Two-sided bounds on the three lowest singlet M = 0⁺ levels of charges −1, −1, +3 with masses 1, 1, ∞ in a plane

Particles 1, 2 and 3 have charges −1, −1, +3 and masses 1, 1, ∞, and move in a continuous plane, with 1/r potentials. The first two are identical, with spin ½. With ħ = 1,
H = p₁²/2 + p₂²/2 − 3/r₁ − 3/r₂ + 1/r₁₂,
where r₁ and r₂ are measured from particle 3.
The singlet M = 0⁺ sector has angular momentum 0, even parity under reflection and symmetry in the positions of 1 and 2. Its continuum starts at E∞ = −18, the 1s energy of the pair (1, 3). Enclose its lowest levels E₁ ≤ E₂ ≤ E₃, relative to the binding energies Bₖ = E∞ − Eₖ.

Bounds and the final ranges are rounded outwards (lower ends down, upper ends up). Gaps, shortfalls and percentages come from the printed numbers, unless stated otherwise.

Dropping the repulsion. Removing the positive term 1/r₁₂ lowers every level and leaves the hydrogenic energies −4.5/(n₁ − ½)² − 4.5/(n₂ − ½)², of which those with both particles above 1s lie in the continuum. So E₁ ≥ −36.000 (1s²), E₂ ≥ −20.000 (1s2s), E₃ ≥ −18.720 (1s3s) and E₄ ≥ −18.368 (1s4s). These products are symmetrized. The radial functions begin 1s ∝ exp(−6r), 2s ∝ (1 − 4r) exp(−2r), 3s ∝ (1 − 4.8r + 2.88r²) exp(−1.2r) and 4s ∝ (1 − (36/7)r + 4.41r² − 0.840r³) exp(−(6/7)r).

Bazley's projection. Part of the repulsion can be put back: summed over the lowest j of these states, Cauchy–Schwarz gives 1/r₁₂ ≥ Σ |m⟩(D⁻¹)ₘₙ⟨n| with Dₘₙ = ⟨m|r₁₂|n⟩. For 1s², 1s2s, 1s3s and 1s4s,
D ≈ [0.245, −0.0639, −0.0268, −0.0158; −0.0639, 1.18, −0.372, −0.160; −0.0268, −0.372, 3.17, −0.913; −0.0158, −0.160, −0.913, 6.17],
D⁻¹ ≈ [4.16, 0.252, 0.0727, 0.0279; 0.252, 0.905, 0.120, 0.0419; 0.0727, 0.120, 0.346, 0.0545; 0.0279, 0.0419, 0.0545, 0.171],
whose diagonal keeps 59%, 70%, 73% and 71% of their mean repulsions 7.07, 1.30, 0.471 and 0.241. Adding such a matrix, unrounded, to the j energies and diagonalizing gives the bounds below, for some of the j tried. States left out keep their energies, and are named in brackets where they set a bound.
j | up to | E₁ ≥ | E₂ ≥ | E₃ ≥ | E₄ ≥
1 | 1s² | −31.926 | −20.000 (1s2s) | −18.720 (1s3s) | −18.368 (1s4s)
2 | 1s2s | −31.872 | −19.134 | −18.720 (1s3s) | −18.368 (1s4s)
3 | 1s3s | −31.860 | −19.114 | −18.375 | −18.368 (1s4s)
4 | 1s4s | −31.856 | −19.109 | −18.375 | −18.223 (1s5s)
5 | 1s5s | −31.854 | −19.107 | −18.373 | −18.184
9 | 1s9s | −31.852 | −19.104 | −18.372 | −18.183

Temple and Lehmann. Take the bound on E₄ as ρ = −18.183. No level lies between E₃ and ρ, so (H − E₃)(H + 18.183) ≥ 0. Any ψ with ⟨H⟩ < −18.183 and variance σ² then gives E₃ ≥ ⟨H⟩ − σ²/(−18.183 − ⟨H⟩). Temple's bound uses the third Rayleigh–Ritz function, and Lehmann's the function that maximizes the right-hand side, among
ψ = P(Ω) exp(−6r₁ − 1.4r₂) + P(Ω − 2) exp(−9r₁ − 9r₂) + (1 ↔ 2),
where each P(n) is a polynomial of degree n in r₁, r₂, r₁₂ (absent for n < 0). In a plane 1/r isn't square-integrable, so ‖Hψ‖ is finite only if the poles cancel. P is therefore restricted so that each term has the logarithmic slopes −6 in r₁, −6 in r₂ and 1 in r₁₂ at every contact where it doesn't vanish. The first that qualifies is, to three digits,
(1 − 4.6r₂ + r₁₂ − 4.6r₂r₁₂) exp(−6r₁ − 1.4r₂) + (1 ↔ 2).
For φ = exp(−6r₁ − 1.4r₂), with θᵢ the angle at particle i,
Hφ/φ ≈ −18.98 − 2.3/r₂ + 1/r₁₂,
[H, r₁₂]φ/φ ≈ −1/r₁₂ + 6 cos θ₁ + 1.4 cos θ₂,
so a factor 1 + r₁₂ cancels φ's pole at r₁₂ = 0. The table gives the Ritz upper bound, that function's variance, the two lower bounds, and the gap from Lehmann to Ritz.
Ω | terms | Ritz | σ² | Temple | Lehmann | gap/B₃ | seconds
3 | 9 | −18.15 | 4.83 | – | – | – | 0.07
4 | 22 | −18.31 | 0.238 | −20.2 | −18.67 | 1.1 | 0.1
5 | 44 | −18.328 | 0.0397 | −18.61 | −18.368 | 0.12 | 0.3
6 | 76 | −18.3302 | 0.00852 | −18.389 | −18.3366 | 0.019 | 0.5
7 | 119 | −18.3304 | 6.25e-4 | −18.3347 | −18.3320 | 0.0048 | 0.9
8 | 175 | −18.33046 | 2.32e-4 | −18.3321 | −18.33122 | 0.0023 | 2
9 | 245 | −18.330468 | 1.05e-4 | −18.33119 | −18.33090 | 0.0013 | 4
Up to Ω = 3 the Ritz value exceeds −18.183, so no lower bound is given. Interval arithmetic certifies −18.33090 ≤ E₃ ≤ −18.330468, and the upper bound gives the scale B₃ ≈ 0.3305.

Uncertified moments of three trial functions for E₃:
function | Ritz, Ω = 4 | Lehmann, Ω = 4 | Ritz, Ω = 9
⟨r₁⟩ = ⟨r₂⟩ | 2.081 | 2.128 | 2.384
⟨r₁₂⟩ | 3.998 | 4.091 | 4.605
⟨1/r₁₂⟩ | 0.3495 | 0.2676 | 0.3114

Level 2. The lower bound on E₃, rounded down, now serves as ρ = −18.331, with
ψ = P(Ω) exp(−6r₁ − 2.3r₂) + P(Ω − 2) exp(−12r₁ − 12r₂) + (1 ↔ 2). Its first term has Hφ/φ ≈ −20.645 − 1.85/r₂ + 1/r₁₂.
Ω | terms | Ritz | σ² | Temple | Lehmann | gap/B₂ | seconds
2 | 2 | −18.71 | 4.89 | −32 | −27.7 | 9.6 | 0.03
3 | 9 | −18.92 | 0.535 | −19.83 | −19.61 | 0.74 | 0.05
4 | 22 | −18.93 | 0.105 | −19.11 | −19.06 | 0.14 | 0.1
5 | 44 | −18.9381 | 0.0132 | −18.960 | −18.9459 | 0.0083 | 0.2
6 | 76 | −18.93827 | 0.00239 | −18.9423 | −18.9404 | 0.0023 | 0.5
7 | 119 | −18.938288 | 5.26e-4 | −18.93916 | −18.93879 | 5.4e-4 | 0.9
8 | 175 | −18.938289 | 2.65e-4 | −18.93873 | −18.93855 | 2.8e-4 | 2
9 | 245 | −18.938289 | 1.39e-4 | −18.93852 | −18.93844 | 1.6e-4 | 5
So −18.93844 ≤ E₂ ≤ −18.938289, and the upper bound gives the scale B₂ ≈ 0.9383.

Lehmann's bound on E₂ at Ω = 7, with other proved values of ρ, each rounded down, and its shortfall from the upper bound −18.938289:
level that ρ bounds, and how | ρ | E₂ ≥ | shortfall/B₂
E₃, no repulsion | −18.72 | −18.93968 | 0.0015
E₃, Bazley, j = 9 | −18.372 | −18.93883 | 5.8e-4
E₃, as above | −18.331 | −18.93879 | 5.3e-4
Lehmann's method can also skip a level. Bazley gives E₄ ≥ −18.183, and if (H − E)(H + 18.183) is negative on a two-dimensional space, then two levels lie in between, so E₂ > E. At Ω = 7 that gives E₂ ≥ −18.93869, and cuts the shortfall from 5.3e-4 to 4.3e-4 B₂.

Level 1. The lower bound on E₂, rounded down, now serves as ρ = −19, with
ψ = P(Ω) exp(−6r₁ − 6r₂) + P(Ω − 2) exp(−22r₁ − 22r₂) + (1 ↔ 2). Its first term has Hφ/φ ≈ −36 + 1/r₁₂.
Ω | terms | Ritz | σ² | Temple | Lehmann | gap/B₁ | seconds
1 | 1 | −29.44 | 8.79 | −30.29 | −30.29 | 0.074 | 0.01
2 | 2 | −29.45 | 7.57 | −30.18 | −29.97 | 0.045 | 0.01
3 | 6 | −29.542 | 1.68 | −29.71 | −29.65 | 0.0094 | 0.01
4 | 14 | −29.5488 | 0.473 | −29.594 | −29.577 | 0.0024 | 0.04
5 | 28 | −29.5501 | 0.0624 | −29.5561 | −29.5524 | 2.0e-4 | 0.07
7 | 77 | −29.550278 | 0.00165 | −29.55044 | −29.550367 | 7.7e-6 | 0.4
9 | 160 | −29.550279 | 3.38e-4 | −29.550312 | −29.550299 | 1.7e-6 | 2
11 | 285 | −29.5502793 | 1.30e-4 | −29.550292 | −29.5502868 | 6.5e-7 | 6
So −29.5502868 ≤ E₁ ≤ −29.5502793, and the upper bound gives the scale B₁ ≈ 11.55.

What mattered for E₁. With the space at Ω = 7 restricted in one way at a time, the unrounded bounds lie this far from the unrounded Ritz value at Ω = 11, in units of B₁:
restriction | terms | Ritz above | Lehmann below
full space | 77 | 6.9e-8 | 7.6e-6
without exp(−22r₁ − 22r₂) | 55 | 8.0e-6 | 5.6e-4
Lifting the cusp conditions, at the price of an infinite variance, takes the Ritz excess from 1.3e-4 to 1.2e-5 at Ω = 4 (29 terms), from 8.3e-6 to 2.0e-6 at Ω = 5 (47 terms) and from 6.9e-8 to 5.2e-8 at Ω = 7 (104 terms).

Bazley's slack. At j = 9, with an eigenvector of about 1.00 1s² − 0.020 1s2s − 0.0057 1s3s − 0.0026 1s4s + …, the bound E₁ ≥ −31.852 falls short of the best upper bound by 0.20 B₁. By the unrounded bounds, adding the single state 2s² recovers 0.0083% of the shortfall, 2p² 0.054% and 2s3s 0.0015%. These gains needn't add, and these states together recover 0.091%.

What follows. Far out, the outer particle feels −2/r, so B = 2/ν² defines an effective quantum number ν. The last 3 columns show how far each lower bound falls short of the best upper one, divided by that level's scale.
k | Bₖ | ν | no repulsion | Bazley | Lehmann
1 | 11.5502793 to 11.5502868 | 0.416 to 0.417 | 0.56 | 0.20 | 6.5e-7
2 | 0.938289 to 0.938440 | 1.459 to 1.460 | 1.1 | 0.18 | 1.6e-4
3 | 0.330468 to 0.330900 | 2.458 to 2.461 | 1.2 | 0.13 | 0.0013